Completing the square for a linear rotor in an axial field

(a) A linear rotor has H = L² + V with V = −10 cos θ, in units of its rotational constant. E₀ is its lowest energy. Bound E₀ from below by factorizing H, and from above by a trial state.
(b) As in (a), with V = −16 cos θ.

Bounds are rounded outwards (lower ones down, upper ones up). Gaps, and the percentages by which bounds miss, come from the rounded numbers as printed.

(a) The ground state has no node, so work among functions of θ alone. Here ∇²ψ = ψ″ + ψ′ cot θ, with weight sin θ. With c = cos θ ∈ [−1, 1], V = −10c.

For real W(θ), integrating ‖ψ′ + Wψ‖² by parts gives H = A†A + U, with A = d/dθ + W and U = V + div W − W², where div W = W′ + W cot θ. As A†A ≥ 0, E₀ ≥ inf U, and a number lies under U if the difference can be written with no negative term.

With W = a sin θ, U = a²c² + (2a − 10)c − a², and inf U is largest near a = 1.97. For W = 2 sin θ,
  div W = 4c and W² = 4 − 4c²
  U = 4c² − 6c − 4
  U + 25/4 = 4c² − 6c + 9/4 = 4(c − 3/4)² ≥ 0
so E₀ ≥ −25/4 = −6.25.

With W = (bc + a) sin θ, U = b²c⁴ + 2abc³ + (a² − b² + 3b)c² + (−2ab + 2a − 10)c − a² − b, and inf U is largest near a = 2.43 and b = −0.470. For W = (61/25 − 12c/25) sin θ,
  div W = −36c²/25 + 122c/25 + 12/25 and W² = −144c⁴/625 + 1464c³/625 − 3577c²/625 − 1464c/625 + 3721/625
  U = 144c⁴/625 − 1464c³/625 + 2677c²/625 − 1736c/625 − 3421/625
  U + 152/25 = (1 − c)[(c − 1/2)²(1511/1250 − 144c/625) + (841/1250)(c − 39/58)²] ≥ 0
so E₀ ≥ −152/25 = −6.08.

Upper bound. The mean energy of any trial state is at least E₀. Take ψ = 1 + 2c, so that ψ′ = −2 sin θ. Averaging over the normalized measure, ⟨cⁿ⁺²⟩/⟨cⁿ⟩ = (n + 1)/(n + 3) and odd moments vanish, so ⟨c²⟩ = 1/3. Then
  norm = ⟨4c² + 4c + 1⟩ = 4/3 + 1 = 7/3
  kinetic = ⟨−4c² + 4⟩ = −4/3 + 4 = 8/3
  potential = ⟨−40c³ − 40c² − 10c⟩ = −40/3
and E₀ ≤ (8/3 − 40/3)/(7/3) = −32/7 < −4.571.

A more flexible state does better. Take ψ = 1 + 4c + 4c², so that ψ′ = (−8c − 4) sin θ. With ⟨c⁴⟩ = 1/5 as well,
  norm = ⟨16c⁴ + 32c³ + 24c² + 8c + 1⟩ = 16/5 + 8 + 1 = 61/5
  kinetic = ⟨−64c⁴ − 64c³ + 48c² + 64c + 16⟩ = −64/5 + 16 + 16 = 96/5
  potential = ⟨−160c⁵ − 320c⁴ − 240c³ − 80c² − 10c⟩ = −64 − 80/3 = −272/3
and E₀ ≤ (96/5 − 272/3)/(61/5) = −1072/183 < −5.857.

So −6.080 ≤ E₀ ≤ −5.857, a gap of 5.6% of the zero-point energy (3.95). Numerically (uncertified) E₀ ≈ −6.0451. On the same scale the lower bounds −6.250 and −6.080 miss it by 5.2% and 0.88%, and the upper bounds −4.571 and −5.857 by 37% and 4.8%. In the numerical state, and for the last W, ⟨A†A⟩ makes up 7% of E₀ + 152/25 and ⟨U + 152/25⟩ the other 93%.

(b) With c = cos θ ∈ [−1, 1], V = −16c.

With W = a sin θ, U = a²c² + (2a − 16)c − a², and inf U is largest near a = 2.57. For W = (5/2) sin θ,
  div W = 5c and W² = 25/4 − 25c²/4
  U = 25c²/4 − 11c − 25/4
  U + 1109/100 = 25c²/4 − 11c + 121/25 = (25/4)(c − 22/25)² ≥ 0
so E₀ ≥ −1109/100 = −11.09.

With W = (bc + a) sin θ, U = b²c⁴ + 2abc³ + (a² − b² + 3b)c² + (−2ab + 2a − 16)c − a² − b, and inf U is largest near a = 3.18 and b = −0.623. For W = (159/50 − 31c/50) sin θ,
  div W = −93c²/50 + 159c/25 + 31/50 and W² = −961c⁴/2500 + 4929c³/1250 − 1216c²/125 − 4929c/1250 + 25281/2500
  U = 961c⁴/2500 − 4929c³/1250 + 1967c²/250 − 7121c/1250 − 23731/2500
  U + 29399/2700 = (c − 2/3)²[(1 − c)(22847/7500 − 961c/2500) + 23/300] + (11/1350)(1 − c) ≥ 0
so E₀ ≥ −29399/2700 > −10.89.

Upper bound. Take ψ = 1 + 2c, so that ψ′ = −2 sin θ. Averaging over the normalized measure, ⟨cⁿ⁺²⟩/⟨cⁿ⟩ = (n + 1)/(n + 3) and odd moments vanish, so ⟨c²⟩ = 1/3. Then
  norm = ⟨4c² + 4c + 1⟩ = 4/3 + 1 = 7/3
  kinetic = ⟨−4c² + 4⟩ = −4/3 + 4 = 8/3
  potential = ⟨−64c³ − 64c² − 16c⟩ = −64/3
and E₀ ≤ (8/3 − 64/3)/(7/3) = −8.

A more flexible state does better. Take ψ = 1 + 6c + 6c², so that ψ′ = (−12c − 6) sin θ. With ⟨c⁴⟩ = 1/5 as well,
  norm = ⟨36c⁴ + 72c³ + 48c² + 12c + 1⟩ = 36/5 + 16 + 1 = 121/5
  kinetic = ⟨−144c⁴ − 144c³ + 108c² + 144c + 36⟩ = −144/5 + 36 + 36 = 216/5
  potential = ⟨−576c⁵ − 1152c⁴ − 768c³ − 192c² − 16c⟩ = −1152/5 − 64 = −1472/5
and E₀ ≤ (216/5 − 1472/5)/(121/5) = −1256/121 < −10.38.

So −10.89 ≤ E₀ ≤ −10.38, a gap of 9.9% of the zero-point energy (5.14). Numerically (uncertified) E₀ ≈ −10.856. On the same scale the lower bounds −11.09 and −10.89 miss it by 4.6% and 0.66%, and the upper bounds −8.00 and −10.38 by 56% and 9.3%. In the numerical state, and for the last W, ⟨A†A⟩ makes up 5% of E₀ + 29399/2700 and ⟨U + 29399/2700⟩ the other 95%.